Ground-state bootstrap of a loop of four Josephson junctions

Superconducting islands 1, 2 and 3 and the ground, 0, are joined by the junctions 1–0, 1–2, 2–3 (area 2, flux phase π) and 3–0 (area 0.75). A junction of the default area, 1, has capacitance C and Josephson energy 6, in units of e²/2C. H = 4nᵀc⁻¹n + V, where c is the capacitance matrix in units of C, nⱼ = −i ∂/∂φⱼ counts Cooper pairs, with no cut-off, and
  V = −6 cos φ₁ − 4.5 cos φ₃ − 6 cos(φ₁ − φ₂) + 12 cos(φ₂ − φ₃).
Bound the ground energy E₀ on both sides.

Bounds, including derived ones, are rounded outwards (lower ones down, upper ones up). Gaps and growth factors come from the printed numbers.

Here c = [2, −1, 0; −1, 3, −2; 0, −2, 2.75], so the charging energy is (68n₁² + 88n₁n₂ + 64n₁n₃ + 88n₂² + 128n₂n₃ + 80n₃²)/23. The ground state is invariant under (φ₁, φ₂, φ₃) → (−φ₁, −φ₂, −φ₃). For an angle θ, write i[H, θ] = 2κm with [θ, m] = i, and V′ = i[m, V]. The stationarity of m sin tθ is the recursion 2κt⟨m cos tθ m⟩ = ⟨V′ sin tθ⟩ − ½κt³⟨cos tθ⟩. For instance, at t = 1:
  θ = φ₁: κ = 68/23, m = (17n₁ + 11n₂ + 8n₃)/17, V′ = (102 sin φ₁ + 36 sin φ₃ + 36 sin(φ₁ − φ₂) − 36 sin(φ₂ − φ₃))/17
    ⟨m cos θ m⟩ = (1173 − 578⟨cos φ₁⟩ + 414⟨cos φ₂⟩ − 1173⟨cos 2φ₁⟩ − 414⟨cos(φ₁ + φ₃)⟩ + 414⟨cos(φ₁ − φ₃)⟩ − 414⟨cos(2φ₁ − φ₂)⟩ + 414⟨cos(φ₁ + φ₂ − φ₃)⟩ − 414⟨cos(φ₁ − φ₂ + φ₃)⟩)/2312
  θ = φ₁ − φ₂: κ = 68/23, m = (6n₁ − 11n₂ − 8n₃)/17, V′ = (36 sin φ₁ − 36 sin φ₃ + 102 sin(φ₁ − φ₂) + 36 sin(φ₂ − φ₃))/17
    ⟨m cos θ m⟩ = (1173 + 414⟨cos φ₂⟩ − 414⟨cos(φ₁ − φ₃)⟩ − 578⟨cos(φ₁ − φ₂)⟩ − 414⟨cos(2φ₁ − φ₂)⟩ + 414⟨cos(φ₁ − φ₂ + φ₃)⟩ − 414⟨cos(φ₁ − φ₂ − φ₃)⟩ − 1173⟨cos(2φ₁ − 2φ₂)⟩ + 414⟨cos(φ₁ − 2φ₂ + φ₃)⟩)/2312

For a real periodic F, H is the local energy ε = (H exp F)/exp F plus a positive form in the operators ∂ⱼ − ∂ⱼF. Take
  F = 0.7 cos φ₁ + 0.5 cos φ₃ + 0.7 cos(φ₁ − φ₂) − 1.7 cos(φ₂ − φ₃)
  ∂₁F = −0.7 sin φ₁ − 0.7 sin(φ₁ − φ₂)
  ∂₂F = 0.7 sin(φ₁ − φ₂) + 1.7 sin(φ₂ − φ₃)
  ∂₃F = −0.5 sin φ₃ − 1.7 sin(φ₂ − φ₃)
  ε = (−5056 − 4520 cos φ₁ + 92 cos φ₂ − 3175 cos φ₃ + 833 cos 2φ₁ + 560 cos(φ₁ + φ₃) + 154 cos(φ₁ − φ₃) − 4520 cos(φ₁ − φ₂) + 10400 cos(φ₂ − φ₃) + 500 cos 2φ₃ + 588 cos(2φ₁ − φ₂) − 714 cos(φ₁ + φ₂ − φ₃) + 154 cos(φ₁ − φ₂ + φ₃) + 560 cos(φ₁ − φ₂ − φ₃) − 680 cos(φ₂ − 2φ₃) + 833 cos(2φ₁ − 2φ₂) − 714 cos(φ₁ − 2φ₂ + φ₃) + 2890 cos(2φ₂ − 2φ₃))/1150
A sum of squares proves ε ≥ −15.3, so E₀ ≥ −15.3.

At level L, an operator O combines products of up to L of V's exponentials, and of up to L − 1 with one nⱼ. Every state has ⟨O†O⟩ ≥ 0, and the ground state is stationary and has ⟨O†[H, O]⟩ ≥ 0 too. The least and greatest ⟨H⟩ that they allow bound E₀, by exactly checked semidefinite duals. The gap is from the lower bound to the best trial energy, relative to the zero-point energy, E₀ − min V ≈ 7.42.

L | operators | lower, from ⟨O†O⟩ alone | lower | upper | gap | seconds
1 | 12 | −15.15 | −14.71 | none | 0.11 | 0.1
2 | 62 | −13.968 | −13.897 | −11.82 | 0.0026 | 6

Trial states give E₀ ≤ −8.94 (a product state) and E₀ ≤ −13.878 (all |nⱼ| ≤ 9). With constraints left out at level 2:

restriction | lower | distance from the best trial energy grows by
no exponential multiplies an nⱼ | −14.05 | ×9.1
⟨O†[H, O]⟩ ≥ 0 only at level 1, stationarity kept | −13.964 | ×4.5
no new operator uses φ₁ | −14.01 | ×6.9
no new operator uses φ₂ − φ₃ | −14.01 | ×6.9
no new operator uses φ₃ | −13.943 | ×3.4

The constraints bound other means too. The last two columns are uncertified.

mean of | certified at level 2, with ⟨H⟩ ≤ the trial energy | an optimum of ⟨O†O⟩ ≥ 0 at level 1 | product state
cos φ₁ | [0.525, 0.600] | 0.56 | 0.58
cos(φ₁ − φ₂) | [0.525, 0.600] | 0.56 | 0.33
cos(φ₂ − φ₃) | [−0.8414, −0.8348] | −0.83 | −0.58
cos φ₃ | [−0.013, 0.080] | 0.24 | 0.42
n₁² | [0.522, 0.614] | 0.42 | 0.47
n₁n₂ | [−0.317, −0.250] | −0.21 | 0 within 10⁻⁴
n₃² | [0.813, 0.855] | 0.74 | 0.56

O = sin φ₁ − 0.8 sin φ₃ − sin(φ₁ − φ₂) + 0.9 sin(φ₂ − φ₃) has zero mean, ⟨O[H, O]⟩ ≤ 4.553 and ⟨O²⟩ ≥ 2.992, so E₁ − E₀ ≤ 1.522 (diagonalization gives 1.240). With a flux phase of 0 on junction 2–3 instead, level 2 and a trial state put E₀ in [−18.658, −18.645], lower by at least 4.74. The harmonic approximation min V + ½Σω, with min V ≈ −21.301 and ω ≈ 4.80, 5.84, 6.56, gives −12.701, which is provably too high.